A moment bootstrap for the attractive Hubbard model on a chain with four-rings and five sites per cell at n = 4/5

Spin-½ electrons move on an infinite one-dimensional lattice with sites A, B, C, D and E in each cell. Each cell's bonds, with the far end's cell offset in brackets, are of three types:
  α: A–C, B–C
  β: A–E, B–E
  γ: C–D, C–D(1)
Coordination numbers are 2 for A, B, D and E, and 4 for C.

  H = −Σ_bonds t T_ij + Σ_sites U d_i,

with T_ij = Σ_σ (c†_iσ c_jσ + h.c.), n_i = n_i↑ + n_i↓ and d_i = n_i↑ n_i↓. Here t = 1 and U = −6. There are n = 4/5 electrons per site, or 4 per cell, and e is the ground-state energy per site. Which families of operators raise the lower bound on e most?

Bounds on e are rounded outwards (lower ones down, upper ones up). Gaps and percentages come from the rounded bounds.

For any operators O_a, the matrix ⟨O_a† O_b⟩ is positive semidefinite. The expectation values (moments) of a ground state averaged over the symmetries of H obey this. So the least energy of all symmetric moments that do, and that have the given density, is a lower bound, which a sum of squares certifies. Sites are named by position, so B1 is site B of cell 1. The equations of motion
  [c↑(A0), H] = −6 n↓(A0) c↑(A0) − [c↑(C0) + c↑(E0)],
  [c↑(C0), H] = −[c↑(A0) + c↑(B0) + c↑(D0) + c↑(D1)] − 6 n↓(C0) c↑(C0),
  [c↑(D1), H] = −[c↑(C0) + c↑(C1)] − 6 n↓(D1) c↑(D1)
suggest which O to try.

Positive density matrices on single bonds, kept throughout, give e ≥ −3.5408. At that optimum the amplitudes g = ⟨c†_i↑ c_j↑⟩ around site C have Σg² = 4 × 0.387² ≈ 0.599, above Pauli's limit ⟨n↑⟩(1 − ⟨n↑⟩) = 0.685 × 0.315 ≈ 0.216. Operators are taken from windows: those of radius 0 to 4, counted in bonds, around the site E0 hold 1, 3, 4, 6 and 8 sites. Taking as O every c_i and c†_i in the largest window gives −3.3454. That optimum has Σg² = 2 × 0.245² + 2 × 0.254² ≈ 0.249. The site is empty, spin up, spin down or doubly occupied with probabilities 0.451, 0.0425, 0.0425 and 0.464, for which Cauchy–Schwarz allows 0.0425(√0.451 + √0.464)² ≈ 0.078, so no state has these moments. Adding b_iσ = (2n_i,−σ − 1)c_iσ gives −2.9568. With windows of radius 0, 1, 2, 3 and 4 this bound is −3.5408, −3.4861, −3.2641, −2.9979 and −2.9568.

Upper bounds come from trial states. Uncorrelated sites, filled at random so as to minimize just the on-site terms, have energy −2.4. A Hartree–Fock state with no appreciable local spins and about equal densities on equivalent sites gives e ≤ −2.7753. Matrix-product states of bond dimension 16, 40 and 100 give e ≤ −2.8446, −2.8473 and −2.8475. A gap is the distance from a lower bound to −2.8475, relative to the energy −2.4 + 2.8475 = 0.4475 gained over the uncorrelated sites.

Each round now tries every remaining family and keeps the best. One-site operators fill the window of radius 4, and the others that of radius 3, which has 6 bonds. Here a pair i, j is a bond; a triple i, j, k is any three connected sites; l is two bonds from i; ñ_i = n_i − 1; S is the spin. Adjoints and all spin components are included. The 3-site ρ is the density matrix of the sites A0 B0 C0, A0 B0 E0, A0 C0 E0, A0 C0 D0, C0 D0 D1 and C0 C1 D1. A ground state also has ⟨[H, O]⟩ = 0, which is tried for number-conserving O of low degree whose equation needs no new moments. Each entry is the rise of the rounded lower bound, in percent of the distance 0.1093 from −2.9568 to the upper bound, and 0 stands for anything under 0.05.
family | new moments at first | round 1 | round 2 | round 3 | round 4 | round 5 | round 6
{n_i, n_i², S_i, c†_i c_j} | 107 | 0 | 7.0 | 3.1 | 2.9 | 1.7 | 0.4
{c_i c_i, c_i c_j} | 37 | 0 | 0 | 1.3 | 0 | 0 | 0
ñ_i c_j | 79 | 18.9 | 12.2 | 13.5 | kept | kept | kept
S_i c_j | 85 | 22.7 | 16.9 | 9.5 | 5.7 | kept | kept
c†_i c_j c_j | 77 | 14.9 | 17.8 | kept | kept | kept | kept
S_i S_j | 14 | 0 | 0 | 0 | 0 | 0 | 0
S_i b_j | 85 | 15.6 | 10.1 | 3.0 | 1.3 | 2.7 | 2.1
c†_i c_j c_k | 386 | 7.6 | 9.8 | 8.2 | 5.5 | 5.8 | kept
c†_i c_l | 35 | 0 | 0 | 0 | 0 | 0 | 0
S_i c_l | 90 | 22.1 | 3.9 | 4.8 | 2.9 | 3.2 | 1.7
3-site ρ | 331 | 29.6 | kept | kept | kept | kept | kept
⟨[H, O]⟩ = 0 | 0 | 0.4 | 3.8 | 3.3 | 4.2 | 4.6 | 6.8
Once 3-site ρ is in, the gain from {n_i, n_i², S_i, c†_i c_j} grows from 0% to 7.0%. Once 3-site ρ is in, the gain from ⟨[H, O]⟩ = 0 grows from 0.4% to 3.8%. Most of what S_i c_l offered in round 1 is also supplied by 3-site ρ.

In the ladder each row adds to those above it. The last columns are some uncertified means at one optimum. Sums and limits use their unrounded values.
added | moments | largest matrix | seconds for this solve alone | lower bound | gap | d_i on A and B | d_i on E | T_ij on α | T_ij on β | T_ij on γ | Σg² | its Cauchy–Schwarz limit
bonds only | 38 | 4 | <0.1 | −3.5408 | 155% | 0.216 | 0.271 | 1.548 | 1.240 | 1.548 | 0.599 | 0.150
c_i | 48 | 8 | <0.1 | −3.3454 | 111% | 0.254 | 0.513 | 0.979 | 1.008 | 1.016 | 0.249 | 0.078
b_i | 74 | 16 | <0.1 | −2.9568 | 24% | 0.283 | 0.411 | 0.686 | 0.797 | 0.808 | 0.140 | 0.156
3-site ρ | 405 | 16 | 0.2 | −2.9244 | 17% | 0.226 | 0.480 | 0.657 | 0.745 | 0.817 | 0.137 | 0.146
c†_i c_j c_j | 433 | 28 | 0.3 | −2.9049 | 13% | 0.227 | 0.474 | 0.606 | 0.753 | 0.833 | 0.133 | 0.153
ñ_i c_j | 476 | 40 | 0.4 | −2.8901 | 9.5% | 0.214 | 0.503 | 0.576 | 0.757 | 0.828 | 0.127 | 0.156
S_i c_j | 538 | 52 | 0.5 | −2.8839 | 8.1% | 0.214 | 0.508 | 0.578 | 0.746 | 0.807 | 0.123 | 0.153
c†_i c_j c_k | 873 | 106 | 3 | −2.8776 | 6.7% | 0.211 | 0.508 | 0.568 | 0.738 | 0.804 | 0.121 | 0.152
⟨[H, O]⟩ = 0 | 873 | 106 | 2 | −2.8702 | 5.1% | 0.198 | 0.555 | 0.533 | 0.757 | 0.791 | 0.114 | 0.146
all the others at once | 1294 | 132 | 4 | −2.8662 | 4.2% | 0.194 | 0.566 | 0.525 | 0.752 | 0.782 | 0.111 | 0.144
A spin with four neighbours has Σ_j S_i·S_j ≥ −1.5. In the row 'c_i', site C holds a spin with probability 0.085, which allows −0.128, yet the sum is −0.256. The later rows respect this to 0.01 at that site.

From the bound −2.8702 after round 6, leaving out c_i costs 0.0175; b_i costs 0.0140; c†_i c_j c_k costs 0.0087; c†_i c_j c_j costs 0.0084; ⟨[H, O]⟩ = 0 costs 0.0074; ñ_i c_j costs 0.0073; S_i c_j costs 0.0056; 3-site ρ costs 0.0024.

The gap 0.0187 of the best bound splits among the terms of H by the difference of their uncertified means:
term | coefficient per site | mean in the bound | in the best trial state | part of the gap
d_i on A and B | −2.4 | 0.1943 | 0.1640 | 0.0727
d_i on C | −1.2 | 0.5145 | 0.6217 | −0.1286
d_i on D | −1.2 | 0.2325 | 0.1326 | 0.1199
d_i on E | −1.2 | 0.5664 | 0.6320 | −0.0787
T_ij on α bonds | −0.4 | 0.5247 | 0.5528 | −0.0112
T_ij on β bonds | −0.4 | 0.7525 | 0.7390 | 0.0054
T_ij on γ bonds | −0.4 | 0.7820 | 0.6840 | 0.0392

Result: −2.8662 ≤ e ≤ −2.8475, a gap of 4.2%. The best mean-field energy found, −2.7753, is too high by 0.0722 to 0.0909.